Quenched free energy of a disordered Blume–Capel chain

An infinite chain has spins σ = 0, ±1. A step adds a spin, with weight x^(1 + σσ′) for its bond, times u if it is ±1 or v if it is 0. Steps are independently of type A with (u, v) = (1, 2), B with (u, v) = (2, 1) or C with (u, v) = (1, 1), equally likely, and x = 2 throughout. Bound γ = lim ⟨ln Z⟩/N = −βf per step.

Bounds are rounded outwards (lower ones down, upper ones up), as are the least and greatest ratios below. Gaps come from the printed numbers.

The state is the last spin, ±1 or 0. From the old state (row) to the new (column), the transfer matrices are A = [5 4; 4 4], B = [10 2; 8 2] and C = [5 2; 4 2].

By Jensen, averaging Z itself bounds γ from above: (1/3)A + (1/3)B + (1/3)C = [20 8; 16 8]/3 has the characteristic polynomial 9λ² − 84λ + 32 and top eigenvalue (14 + 2√41)/3 ≈ 8.9354, so γ ≤ 2.1901. Multiplying each type's matrix by some c > 0 only adds ⟨ln c⟩ to γ, but can improve this annealed bound (Morita). Annealing shifts the types' frequencies to 0.316, 0.434 and 0.250, and c = (4, 3, 5) counters that. It gives [75 32; 60 32]/3, with eigenvalue (107 + √9529)/6 ≈ 34.1028, and subtracting (1/3) ln 4 + (1/3) ln 3 + (1/3) ln 5 leaves γ ≤ 2.1646. Such weights on runs of 2 and 3 steps give 2.1644620 and 2.1644620. From below, ln Z is convex in the entries' logarithms, so each entry may be replaced by its geometric mean: [6.2996 2.5198; 5.0397 2.5198] has eigenvalue 8.4434, and γ ≥ 2.1333.

End the product of matrices with the column e = (4, 3), which doesn't change γ. A step M after the k steps W multiplies Z by a weighted mean of the ratios of WMe's components to We's, whatever came earlier. So the mean logarithms of the least and greatest ratio bound γ.
k = 0: Ae = (32, 28): 8 to 28/3; Be = (46, 38): 23/2 to 38/3; Ce = (26, 22): 13/2 to 22/3. So (1/3) ln 8 + (1/3) ln(23/2) + (1/3) ln(13/2) ≤ γ ≤ (1/3) ln(28/3) + (1/3) ln(38/3) + (1/3) ln(22/3), or 2.131 ≤ γ ≤ 2.255.
k = 1: AAe = (272, 240): 17/2 to 60/7; ABe = (382, 336): 191/16 to 12; ACe = (218, 192): 109/16 to 48/7; BAe = (376, 312): 188/23 to 156/19; BBe = (536, 444): 268/23 to 222/19; BCe = (304, 252): 152/23 to 126/19; CAe = (216, 184): 108/13 to 92/11; CBe = (306, 260): 153/13 to 130/11; CCe = (174, 148): 87/13 to 74/11. So 2.1629 ≤ γ ≤ 2.1683.
k = 2: AAAe = (2320, 2048): 145/17 to 128/15; AABe = (3254, 2872): 11.963 to 359/30; AACe = (1858, 1640): 929/136 to 41/6; ABAe = (3128, 2752): 8.188 to 172/21; ABBe = (4456, 3920): 11.664 to 35/3; ABCe = (2528, 2224): 6.617 to 139/21; ACAe = (1816, 1600): 908/109 to 25/3; ACBe = (2570, 2264): 11.788 to 283/24; ACCe = (1462, 1288): 731/109 to 161/24; BAAe = (3200, 2656): 400/47 to 332/39; BABe = (4492, 3728): 1123/94 to 466/39; BACe = (2564, 2128): 641/94 to 266/39; BBAe = (4384, 3632): 548/67 to 908/111; BBBe = (6248, 5176): 781/67 to 11.658; BBCe = (3544, 2936): 443/67 to 734/111; BCAe = (2528, 2096): 158/19 to 524/63; BCBe = (3580, 2968): 895/76 to 106/9; BCCe = (2036, 1688): 509/76 to 422/63; CAAe = (1840, 1568): 230/27 to 196/23; CABe = (2582, 2200): 11.953 to 275/23; CACe = (1474, 1256): 737/108 to 157/23; CBAe = (2504, 2128): 8.183 to 532/65; CBBe = (3568, 3032): 11.660 to 758/65; CBCe = (2024, 1720): 6.614 to 86/13; CCAe = (1448, 1232): 724/87 to 308/37; CCBe = (2050, 1744): 1025/87 to 436/37; CCCe = (1166, 992): 583/87 to 248/37. The unrounded ratios give 2.16439 ≤ γ ≤ 2.16463.

Gaps are relative to the plain annealed bound's excess over the last row's midpoint, 0.0256.
k | sequences | γ ≥ | γ ≤ | gap | time
2 | 27 | 2.16439 | 2.16463 | 0.94% | <0.01 s
3 | 81 | 2.1644592 | 2.1644690 | 0.038% | <0.01 s
4 | 243 | 2.16446182 | 2.16446225 | 0.0017% | <0.01 s
5 | 729 | 2.164461942 | 2.164461961 | 7.4×10⁻⁵% | <0.01 s

The periodic chain ABC = [482 200; 424 176] grows at 2.1630 per step, below γ. Long pure stretches, with eigenvalues (9 + √65)/2, 6 + 4√2 and (7 + √41)/2, give 2.1673, above γ.